Choosing moments to bound the energy of 1-phenylbutadiene in the Pariser–Parr–Pople model

The molecule is C₁₀H₁₀, with the SMILES C=CC=Cc1ccccc1. Its 10 carbons, numbered in that order, have one π orbital each, and the 10 bonds are 1–2–…–10 and 5–10. The Hamiltonian is H = −Σ tᵢⱼhᵢⱼ + U Σ nᵢ↑nᵢ↓ + Σ Vᵢⱼ(nᵢ − 1)(nⱼ − 1), where hᵢⱼ = Σσ (c†ᵢσ cⱼσ + h.c.) hops along a bond. The hopping tᵢⱼ is 2.6 eV on 1–2 and 3–4, 2.2 eV on 2–3 and 4–5, and 2.4 eV on the other bonds, with U = 11.26 eV. The geometry is idealized as flat, with bonds of 1.4 Å, regular rings, radial bonds from the rings and 120° angles in the chains; 1–2–3–4, 2–3–4–5 and 3–4–5–10 are trans. The last sum has each pair of atoms once. At r Å apart, Vᵢⱼ is Ohno's form U/√(1 + (Ur/14.4)²) rounded to 0.01 eV, which at the shortest distances gives 7.59 eV at 1.40 Å, 5.25 eV at 2.425 Å and 4.68 eV at 2.80 Å.

E₀ is the lowest energy of this finite lattice model with 10 π electrons. Which of 10 families of constraints raise a lower bound on it most?

Bounds are rounded outwards (lower ones down, upper ones up). Unless stated otherwise, gaps and percentages come from the printed numbers.

The Hückel levels are ±5.125, ±3.985, ±2.837, ±2.400 and ±1.344 eV, so 10 free electrons close a shell below a gap of 2.688 eV, at a total of −31.38 eV. With the interaction, the best determinant found gives E₀ ≤ −21.293 eV, and a Lanczos vector of spin 0 over 63,504 determinants gives E₀ ≤ −22.738 eV. Their difference, 1.445 eV, serves as the correlation energy.

A ground state makes the matrix ⟨A†B⟩ positive semidefinite for A, B in any list of operators, and has ⟨A†(Σnᵢ − 10)⟩ = 0, so the least ⟨H⟩ under these conditions is a lower bound. The first list has 1, cᵢσ, nᵢ, nᵢ↑nᵢ↓, cᵢ↑cᵢ↓, the spins Sᵢ and their adjoints. Averaging over spin rotations and particle–hole conjugation leaves 215 unknown moments, and the bound is −31.382 eV, which up to rounding is no better than dropping the interaction. No state has the optimal moments found. They make atom 2 empty, single and double with probabilities p₀ = 0.000, p₁ = 1.000 and p₂ = 0.000, for which Cauchy–Schwarz limits √(⟨h₁₂⟩² + ⟨h₂₃⟩²) to √(8p₁)(√p₀ + √p₂) = 0.00, yet they have √(1.817² + 0.825²) = 2.00.

At atom 5 the equations of motion are
  [c₅↑, H] = −2.2c₄↑ − 2.4c₆↑ − 2.4c₁₀↑ + 11.26n₅↓c₅↑ + φc₅↑,
  [n₅↓c₅↑, H] = 11.26n₅↓c₅↑ + φn₅↓c₅↑ − 2.2(n₅↓c₄↑ − S⁻₅c₄↓ + c†₄↓c₅↑c₅↓) − 2.4(n₅↓c₆↑ − S⁻₅c₆↓ + c†₆↓c₅↑c₅↓) − 2.4(n₅↓c₁₀↑ − S⁻₅c₁₀↓ + c†₁₀↓c₅↑c₅↓),
where φ = 7.59(n₄ − 1) + 7.59(n₆ − 1) + 7.59(n₁₀ − 1) + 5.25(n₃ − 1) + … is the potential of the other atoms.
They suggest some of these 10 candidates, each taken together with adjoints, spin-rotated images and i ↔ j:
- Hubbard operators: nᵢ↓cᵢ↑ on the 10 atoms
- bond hops: c†ᵢσ cⱼσ′ on the 10 bonds
- spin-dressed electrons: Sᶻᵢcⱼ↑ + S⁻ᵢcⱼ↓ on the 10 bonds
- charge-dressed electrons: nᵢcⱼ↑ on the 10 bonds
- pair-dressed holes: c†ⱼ↓cᵢ↑cᵢ↓ on the 10 bonds
- spin-3/2 operators: S⁺ᵢcⱼ↓ on the 10 bonds
- electron triples: cᵢ↑cᵢ↓cⱼ↑ on the 10 bonds
- distant charge dressings: nᵢcₖ↑ on the 11 pairs i, k two bonds apart
- distant pair dressings: c†ₖ↓cᵢ↑cᵢ↓ on the 11 pairs i, k two bonds apart
- three-site density matrices: ρ ⪰ 0 on the 11 connected triples

Each round tries every candidate left. The table gives the share of the remaining gap that it closes, and the best is kept. A row ends when its family is kept. We stop after six rounds. Figures for sets whose bounds aren't printed use unrounded values.

candidate | round 1 | round 2 | round 3 | round 4 | round 5 | round 6
Hubbard operators | 56% | 4% | 7% | 4% | 20%
bond hops | 88%
spin-dressed electrons | 0% | 9% | 27%
charge-dressed electrons | 44% | 13% | 0% | 13%
pair-dressed holes | 33% | 4% | 0% | 11% | 13% | 12%
spin-3/2 operators | 0% | 0% | 3% | <0.1% | <0.1% | 0.1%
electron triples | 0% | 0% | 1% | 0.1% | 1% | 0%
distant charge dressings | 0% | 0% | 0% | 9% | 8% | 30%
distant pair dressings | 0% | 0% | 0% | 5% | 10% | 9%
three-site density matrices | 63% | 30%

round | added | moments | largest block | seconds for the kept set | E₀ ≥ | gap/correlation energy
1 | bond hops | 464 | 21 | 0.2 | −23.768 | 71%
2 | three-site density matrices | 815 | 21 | 1.7 | −23.458 | 50%
3 | spin-dressed electrons | 941 | 30 | 2.0 | −23.263 | 36%
4 | charge-dressed electrons | 1203 | 50 | 3.2 | −23.196 | 32%
5 | Hubbard operators | 1352 | 60 | 6.0 | −23.105 | 25%
6 | distant charge dressings | 1875 | 82 | 11 | −22.994 | 18%

The distant charge dressings work together with the Hubbard operators: they raise the bound by 0.036 eV in round 5, but by 0.111 eV in round 6. Once the bond hops are in, the gain from three-site density matrices falls from 5.415 eV to 0.310 eV. Leaving one family out of the final set multiplies its gap by 1.59 (bond hops), 1.25 (three-site density matrices), 1.65 (spin-dressed electrons), 1.69 (charge-dressed electrons), 1.64 (Hubbard operators) and 1.43 (distant charge dressings).

Here are some uncertified moments of the optima found, beside the trial state's. Some spin correlations are left out.

moment | round 1 | round 2 | round 6 | trial state
⟨n₁↑n₁↓⟩ | 0.156 | 0.162 | 0.161 | 0.164
⟨n₂↑n₂↓⟩ | 0.179 | 0.178 | 0.181 | 0.182
⟨n₃↑n₃↓⟩ | 0.175 | 0.170 | 0.180 | 0.182
⟨n₄↑n₄↓⟩ | 0.176 | 0.165 | 0.180 | 0.179
⟨n₅↑n₅↓⟩ | 0.195 | 0.185 | 0.209 | 0.210
⟨h₁₂⟩ | 1.710 | 1.734 | 1.743 | 1.772
⟨h₂₃⟩ | 0.787 | 0.729 | 0.705 | 0.657
⟨h₃₄⟩ | 1.592 | 1.599 | 1.647 | 1.690
⟨h₄₅⟩ | 0.838 | 0.796 | 0.693 | 0.619
⟨h₅₆⟩ | 1.222 | 1.220 | 1.201 | 1.221
⟨S₁·S₂⟩ | – | −0.434 | −0.436 | −0.445
⟨S₂·S₃⟩ | – | −0.105 | −0.089 | −0.071
⟨S₃·S₄⟩ | – | −0.397 | −0.392 | −0.403
⟨S₄·S₅⟩ | – | −0.145 | −0.084 | −0.057

The mean occupations per one-electron orbital, each rounded on its own, are:

level | round 1 | round 2 | round 6 | trial state
−5.125 | 1.985 | 1.975 | 1.980 | 1.982
−3.985 | 1.968 | 1.957 | 1.965 | 1.964
−2.837 | 1.963 | 1.950 | 1.944 | 1.937
−2.400 | 1.976 | 1.951 | 1.929 | 1.941
−1.344 | 1.922 | 1.902 | 1.864 | 1.896
1.344 | 0.078 | 0.098 | 0.136 | 0.104
2.400 | 0.024 | 0.049 | 0.071 | 0.059
2.837 | 0.037 | 0.050 | 0.056 | 0.063
3.985 | 0.032 | 0.043 | 0.035 | 0.036
5.125 | 0.015 | 0.025 | 0.020 | 0.018

With the multipliers checked in interval arithmetic, the families kept give −22.994 ≤ E₀ ≤ −22.738 eV.